Frustrating spins 1/2 on a triangular cupola

All 9 sites have spin s = 1/2. H = Σ J Sᵢ·Sⱼ over 15 bonds:
J = 1 on 1–7, 2–7, 3–8, 4–8, 5–9, 6–9
J = −1 on 1–6, 2–3, 4–5
J = x on 1–2, 3–4, 5–6, 7–8, 7–9, 8–9
As x rises from 0, bound the first point x* at which the ground state's total spin changes.

Bounds are rounded outwards (lower ones down, upper ones up), and the intercepts and slopes of the states' lines are rounded up. Percentages come from the printed bounds.

Write H = A + xB. For x ≤ 0, Lieb–Mattis applies to the sublattices {1…6} and {7,8,9}, of spins 6×1/2 = 3 and 3×1/2 = 3/2, so S = 3/2. Let E be the lowest energy with S = 3/2, and F that of the other 4 sectors. Certified diagonalization (<0.1 s) gives, at x = 0:
S | multiplets | energy ≥ | slope ⟨B⟩ ≤
1/2 | 42 | −3.066 | 0.529
3/2 | 48 | −3.467 | 1.049
5/2 | 27 | −2.165 | 1.348
7/2 | 8 | −0.751 | 1.501
9/2 | 1 | 0.749 | 1.501

Split B into solvable pieces, with S(…) summing spins:
  0.5 S(7,8,9)² ≥ 0.5×(1/2)×(3/2) = 0.375
  S₁·S₂ ≥ −(1/2)×(1/2 + 1) = −0.75; likewise S₃·S₄ and S₅·S₆
Subtract the squares' s(s+1) terms, 1.5×0.75 = 1.125. So B ≥ 0.375 − 3×0.75 − 1.125 = −3. By Weyl, F ≥ −3.066 − 3x while E's state at x = 0 gives E ≤ −3.466 + 1.049x, so x* ≥ 0.4/4.049 ≥ 0.0987.

E and F are concave, so they lie above their chords and below their states' lines ⟨A⟩ + x⟨B⟩. The spin holds while one of E's lines is under F's chords, and has changed once one of F's lines is under E's chords. A coarse scan first finds the spin changed at x = 1, so start there.
x = 1: E ≥ −3.028 with line −2.009 − 1.018x, and F ≥ −3.417 (S = 1/2) with line −1.766 − 1.649x.
  −3.466 + 1.049x minus F's chord is −0.4 at 0 and 1 at 1, so x* ≥ 1×0.4/1.4 ≥ 0.28.
  −1.766 − 1.649x minus E's chord is 1.701 at 0 and −0.387 at 1, so x* ≤ 1×1.701/2.088 ≤ 0.82.
x = 0.5: E ≥ −3.014 with line −3.376 + 0.726x, and F ≥ −2.942 (S = 1/2) with line −2.846 − 0.19x.
  [0, 0.5] is safe: at worst, at 0.5, −3.013 < −2.942.
  −3.376 + 0.726x minus F's chord is −0.071 at 0.5 and 0.767 at 1, so x* ≥ 0.5 + 0.5×0.071/0.838 ≥ 0.54.
  −1.766 − 1.649x minus E's chord is 0.4235 at 0.5 and −0.387 at 1, so x* ≤ 0.5 + 0.5×0.4235/0.8105 ≤ 0.77.
x = 0.7: E ≥ −2.892 with line −3.218 + 0.467x, and F ≥ −3.042 (S = 1/2) with line −2.463 − 0.826x.
  −3.376 + 0.726x minus F's chord is −0.071 at 0.5 and 0.1742 at 0.7, so x* ≥ 0.5 + 0.2×0.071/0.2452 ≥ 0.557.
  −2.846 − 0.19x minus E's chord is 0.073 at 0.5 and −0.087 at 0.7, so x* ≤ 0.5 + 0.2×0.073/0.16 ≤ 0.592.
x = 0.57: E ≥ −2.966 with line −3.337 + 0.654x, and F ≥ −2.963 (S = 1/2) with line −2.734 − 0.398x.
  [0.5, 0.57] is safe: at worst, at 0.57, −2.964 < −2.963.
  −3.337 + 0.654x minus F's chord is −0.00122 at 0.57 and 0.1628 at 0.7, so x* ≥ 0.57 + 0.13×0.00122/0.16402 ≥ 0.5709.
  −2.734 − 0.398x minus E's chord is 0.00514 at 0.57 and −0.1206 at 0.7, so x* ≤ 0.57 + 0.13×0.00514/0.12574 ≤ 0.5754.
x = 0.577: E ≥ −2.9606 with line −3.333 + 0.6457x, and F ≥ −2.9649 (S = 1/2) with line −2.7221 − 0.4206x.
  −3.333 + 0.6457x minus F's chord is −0.001951 at 0.57 and 0.0044689 at 0.577, so x* ≥ 0.57 + 0.007×0.001951/0.0064199 ≥ 0.5721.
  −2.7221 − 0.4206x minus E's chord is 0.004158 at 0.57 and −0.0041862 at 0.577, so x* ≤ 0.57 + 0.007×0.004158/0.0083442 ≤ 0.5735.

So 0.5721 ≤ x* ≤ 0.5735. The width is 0.24% of the lower end, and Weyl's bound reached 17% of that end. To first order in x, S = 1/2 would cross at (−3.066 + 3.467)/(1.049 − 0.529) ≈ 0.771. Classical spins start to cant near 0.276. Further diagonalization finds a ground state with S = 1/2 at x = 0.575, 1, 1.5, 2, 3, 5 and 10.